A separable force with a repulsive part

(a) An s wave u(r), with u(0) = 0, has the energy ∫u′² − g(∫Au)² + h(∫Bu)², where A = e^(−r), B = e^(−3r), g = 12 and h = 24. Enclose its lowest energy E₀.
(b) As in (a), with h = 200.

Bounds are rounded outwards (lower ones down, upper ones up), and the test's values are rounded towards 1. Gaps and percentages come from the rounded numbers as printed.

(a) Dropping both positive terms, E₀ ≥ −g∫A² = −12(1/2) = −6. To keep the kinetic energy, let [·, ·] be the form of the inverse of κ² − d²/dr², so that [e^(−ar), e^(−br)] = 1/((a + b)(a + κ)(b + κ)). By Cauchy–Schwarz, E₀ ≥ −κ² exactly when g([A, A] − [A, B]²/(1/h + [B, B])) ≤ 1.

Without the repulsion, κ = 3/2 passes, as g[A, A] = 12(2/25) = 24/25 ≤ 1. So E₀ ≥ −9/4.

At κ = 4/3, [A, A] = 9/98, [A, B] = 9/364 and [B, B] = 3/338. The test gives 12(9/98 − (9/364)²/(205/4056)) ≤ 0.957, so E₀ ≥ −16/9.

At κ = 5/4, [A, A] = 8/81, [A, B] = 4/153 and [B, B] = 8/867. The test gives 12(8/81 − (4/153)²/(353/6936)) ≥ 1.024, so E₀ < −25/16.

So −1.778 ≤ E₀ ≤ −1.562, a gap of 13% of the binding energy. Numerically (uncertified) E₀ ≈ −1.6354. On the same scale the lower bounds −6.000, −2.250 and −1.778 miss it by 267%, 38% and 8.7%, and the upper by 4.5%.

(b) Dropping both positive terms, E₀ ≥ −g∫A² = −12(1/2) = −6.

Without the repulsion, κ = 3/2 passes, as g[A, A] = 12(2/25) = 24/25 ≤ 1. So E₀ ≥ −9/4.

At κ = 7/10, [A, A] = 50/289, [A, B] = 25/629 and [B, B] = 50/4107. The test gives 12(50/289 − (25/629)²/(14107/821400)) ≤ 0.973, so E₀ ≥ −49/100.

At κ = 2/3, [A, A] = 9/50, [A, B] = 9/220 and [B, B] = 3/242. The test gives 12(9/50 − (9/220)²/(421/24200)) ≥ 1.0056, so E₀ < −4/9.

So −0.490 ≤ E₀ ≤ −0.444, a gap of 10% of the binding energy. Numerically (uncertified) E₀ ≈ −0.4518. On the same scale the lower bounds −6.000, −2.250 and −0.490 miss it by 1228%, 398% and 8.5%, and the upper by 1.7%.